A correlation in the repulsive lattice gas on a three-dimensional net with coordination 6

The infinite net has sites A, B and C in each cell (x,y,z). The bonds are A–A(0,0,1), A–B, A–B(1,0,0), A–C(0,−1,0), A–C(1,−1,0), B–B(1,0,0), B–C, B–C(−1,0,0), C–C(0,0,1) and their translates, where a bare letter means cell 0. Each site holds n = 0 or 1 particles. The Boltzmann weight has a factor (2/3)^(nᵢnⱼ) for each bond. Bound ⟨nᵢnⱼ⟩ on sites B and C(−1,0,0), averaged over the lattice's symmetries, in any periodic Gibbs state.

Bounds are rounded outwards (lower ones down, upper ones up), and the gaps between them come from the printed numbers.

Averaging over lattice symmetries keeps a state Gibbs. In a Gibbs state any finite set of free sites has Boltzmann probabilities given its boundary (the Dobrushin–Lanford–Ruelle equations), but the boundary's distribution is unknown. So any quantity's average lies between its least and greatest conditional mean, and terms that average to zero by symmetry may be added to it first. The tables give these conditional means, with one boundary state for each distinct row of means, and in each ⟨X⟩ is the wanted average.

Let site 0 = B be free, with the boundary 1 = A, 2 = A(−1,0,0), 3 = B(1,0,0), 4 = B(−1,0,0), 5 = C, 6 = C(−1,0,0). Take X = (n₀n₁ + n₀n₂ + n₀n₅ + n₀n₆)/4, Y = n₀ and V = (n₃ + n₄)/2. By symmetry ⟨Y⟩ = ⟨V⟩.
boundary | odds 0:1 | X | Y | V | X − (1/13)(Y − V)
000000 | 1:1 | 0 | 1/2 | 0 | −0.038
000001 | 3:2 | 1/10 | 2/5 | 0 | 0.069
000011 | 9:4 | 2/13 | 4/13 | 0 | 0.130
000100 | 3:2 | 0 | 2/5 | 1/2 | 0.008
000101 | 9:4 | 1/13 | 4/13 | 1/2 | 0.092
000111 | 27:8 | 4/35 | 8/35 | 1/2 | 0.135
001100 | 9:4 | 0 | 4/13 | 1 | 0.053
001101 | 27:8 | 2/35 | 8/35 | 1 | 0.116
001111 | 81:16 | 8/97 | 16/97 | 1 | 0.147
010011 | 27:8 | 6/35 | 8/35 | 0 | 0.154
010111 | 81:16 | 12/97 | 16/97 | 1/2 | 0.149
011111 | 243:32 | 24/275 | 32/275 | 1 | 111/715
110011 | 81:16 | 16/97 | 16/97 | 0 | 0.152
110111 | 243:32 | 32/275 | 32/275 | 1/2 | 0.146
111111 | 729:64 | 64/793 | 64/793 | 1 | 0.151
X is least at 000000, 000100 and 001100, so ⟨X⟩ ≥ 0. X − (1/13)(Y − V) is greatest at 011111, so ⟨X⟩ ≤ 111/715.

Using every such identity gives a linear program for the boundary states' probabilities. Each row below adds one set of free sites, which replaces any that it contains. Gaps are relative to |⟨nᵢnⱼ⟩|, which is 0.0864 at the last row's midpoint.
region added | unknowns | ⟨nᵢnⱼ⟩ ≥ | ⟨nᵢnⱼ⟩ ≤ | gap | time
each single site | 54 | 0.055 | 0.102 | 54% | 0.02 s
B, B(1,0,0) | 114 | 0.058 | 0.100 | 49% | 0.02 s
A, B | 468 | 0.081 | 0.093 | 14% | 0.1 s
A, A(0,0,1) | 756 | 0.0815 | 0.0903 | 10% | 0.3 s
B, B(1,0,0), B(2,0,0) | 960 | 0.0816 | 0.0903 | 10% | 0.6 s
A, A(1,0,0), B(1,0,0) | 1,248 | 0.0829 | 0.0898 | 8.0% | 0.8 s
B, B(1,0,0), B(2,0,0), B(3,0,0) | 2,064 | 0.0829 | 0.0898 | 8.0% | 4 s

In row 3, the range is [0.009, 0.182] from one region and its own symmetries alone, [0.074, 0.124] with identities between single sites and [0.080, 0.093] with those between pairs. The largest shifts, in total variation, that each neighbour alone can cause in a site's distribution sum to as much as 6×1/10 = 0.600, so Dobrushin's criterion proves the Gibbs state unique. With the weight (2/3)^(nᵢnⱼ) changed to w^(nᵢnⱼ), row 3 gives [0.019, 0.036] at w = 1/3, [0.043, 0.059] at w = 1/2, [0.128, 0.135] at w = 4/5 and [0.165, 0.169] at w = 7/8.